A spin-5 Bose gas with collision energies 0, 0, 5, 5, 6, 8: bounds for all particle numbers

N bosons of spin f = 5 share one spatial mode, so each has 11 states. With n_F the number of pairs of total spin F = 0, 2, 4, 6, 8, 10,
H = 5 n₄ + 5 n₆ + 6 n₈ + 8 n₁₀.
Bound the ground-state energy E_N for every N, and the energy per pair e = lim 2E_N/N².

Bounds are rounded outwards (lower ones down, upper ones up), and the certificate's constant and x_F terms down. Gaps and percentages come from the printed numbers, and pair fractions are rounded to sum to 1.

The energy per pair is linear in the fractions x_F of pairs with each F, and any condensate bounds it from above. In one Zeeman state the x_F are squared Clebsch–Gordan coefficients, and the energies are about 8 for |5⟩, 7.053 for |4⟩, 6.507 for |3⟩, 6.319 for |2⟩, 5.362 for |1⟩ and 5.174 for |0⟩. The lowest has x = (1/11, 50/429, 18/143, 80/561, 490/2717, 15876/46189). Among all superpositions of two Zeeman states, the following have the two lowest interior minima. The state √p |5⟩ + √(1 − p) |−5⟩ has 8 p² + 8 (1 − p)² + (135833/46189) p(1 − p), which is 874857/184756 ≤ 4.7353 at p = 1/2. The state √p |1⟩ + √(1 − p) |−1⟩ has at most 5.36163 p² + 5.36163 (1 − p)² + 9.18688 p(1 − p), which is at most 4.9776 at p = 1/2. A search over all 11 amplitudes finds nothing below the best of these, so e ≤ 4.7353, with x ≈ (0.091, 0.262, 0.126, 0.020, 0.001, 0.500).

For k = 1, …, 10, the rank-k multipole's square, N + 2 Σ R_k(F) n_F with the 6j symbol R_k(F) = 11{5 5 F; 5 5 k}, isn't negative. So G_k = Σ R_k(F) x_F ≥ −1/(N − 1), which tends to 0. Minimizing over the x_F under such conditions bounds e from below. Start from e ≥ 0 at x₀ = 1, and each time impose the violated one that gains most. Only the closest runners-up are named, and bounds come from the unrounded minima.
1. G₁ = (−30 x₀ − 27 x₂ − 20 x₄ − 9 x₆ + 6 x₈ + 25 x₁₀)/30 is −1 there. Imposing G₁ ≥ 0 gives e ≥ 4.1538, at x₂ = 25/52 and x₁₀ = 27/52. In its place, G₃ (which was −1.0) would give 2.7160, G₅ (which was −1.0) would give no gain and G₇ (which was −1.0) would give no gain.
2. G₃ = (−2730 x₀ − 1232 x₂ + 805 x₄ + 1036 x₆ − 924 x₈ + 900 x₁₀)/2730 is −0.0458 there. Imposing G₃ ≥ 0 gives e ≥ 4.3360, at x₂ = 50/117, x₆ = 25/306 and x₁₀ = 217/442. In its place, G₈ (which was −0.21) would give 4.2210 and G₆ (which was −0.17) would give 4.2112.
3. G₆ = (13260 x₀ − 5066 x₂ + 2040 x₄ − 1271 x₆ + 4614 x₈ + 225 x₁₀)/13260 is −0.163 there. Imposing G₆ ≥ 0 gives e ≥ 4.5970, at x₀ ≈ 0.1058, x₂ ≈ 0.2533, x₆ ≈ 0.1768 and x₁₀ ≈ 0.4641. In its place, G₈ (which was −0.16) would give 4.5312.
4. G₅ = (−156 x₀ + 22 x₂ + 40 x₄ − 59 x₆ + 66 x₈ + 9 x₁₀)/156 is −0.110 there. Imposing G₅ ≥ 0 gives e ≥ 4.6919, at x₀ ≈ 0.0836, x₂ ≈ 0.2769, x₄ ≈ 0.1091, x₆ ≈ 0.0321 and x₁₀ ≈ 0.4983. In its place, G₉ (which was −0.054) would give 4.6874.
5. G₈ = (41990 x₀ − 18734 x₂ + 6460 x₄ + 14611 x₆ + 2001 x₈ + 25 x₁₀)/41990 is −0.0117 there. Imposing G₈ ≥ 0 gives e ≥ 4.7329, at x₀ ≈ 0.091, x₂ ≈ 0.263, x₄ ≈ 0.126, x₆ ≈ 0.019 and x₁₀ ≈ 0.501.
All 10 now hold. As Σ x_F = 1,
5 x₄ + 5 x₆ + 6 x₈ + 8 x₁₀ ≥ 4.7329 + 2.6926 G₁ + 2.5771 G₃ + 2.9729 G₅ + 3.5097 G₈ + 0.17581 x₈,
so for every N, 4.7329 N(N − 1) − 11.7523 N ≤ 2E_N ≤ (874857/184756) N(N − 1). This certificate is rounded.

Unrounded, the best condensate has, for k ≤ 8, G₁ = 0, G₂ ≈ 0.58, G₃ = 0, G₄ ≈ 0.15, G₅ = 0, G₆ ≈ 0.017, G₇ = 0, G₈ ≈ 0.00060. With its energy rounded up to 4.7353, the excess of 0.0024 over 4.7329 comes from the certificate's terms (multiplier times value in the unrounded state), led by 3.5097·0.000595 for G₈ (87%) and 0.17581·0.000920 for x₈ (7%). The other 6% is rounding.

Any q of the bosons have at least the q-particle ground energy, so that energy per pair also bounds e. It can be taken for the plain H, or after subtracting the best multiples of the G_k.
q | levels | e ≥, plain | e ≥, with G_k | gap | time
2 | 6 | 0.0000 | 4.7329 | 0.23% | <1 ms
3 | 18 | 2.8291 | 4.7329 | 0.23% | 0.2 s
4 | 55 | 2.8291 | 4.7329 | 0.23% | 0.4 s
6 | 338 | 3.6255 | 4.7330 | 0.22% | 2 s
Gaps are shares of 190/33 − 4.7353, the gain over the mean pair energy. So 4.7330 ≤ e ≤ 4.7353, with the lower bound from the row q = 6, whose own certificate isn't printed. With the energy capped at that upper bound, the linear program proves that the optimal condensate has 0.085 ≤ x₀ and a spin per boson, √(30 G₁), of at most 0.16.

At finite N, the bounds on E_N are:
N | ≥ (same certificate) | ≥ (linear program at this N) | ≤ (diagonalization) | ≤ (condensate)
5 | 17.9 | 30.0 | 36.1 | 47.4
6 | 35.7 | 48.7 | 54.4 | 71.1
8 | 85.5 | 99.1 | 110.2 | 132.6
9 | 117.4 | 131.8 | 148.0 | 170.5
12 | 241.8 | 257.4 | 279.0 | 312.6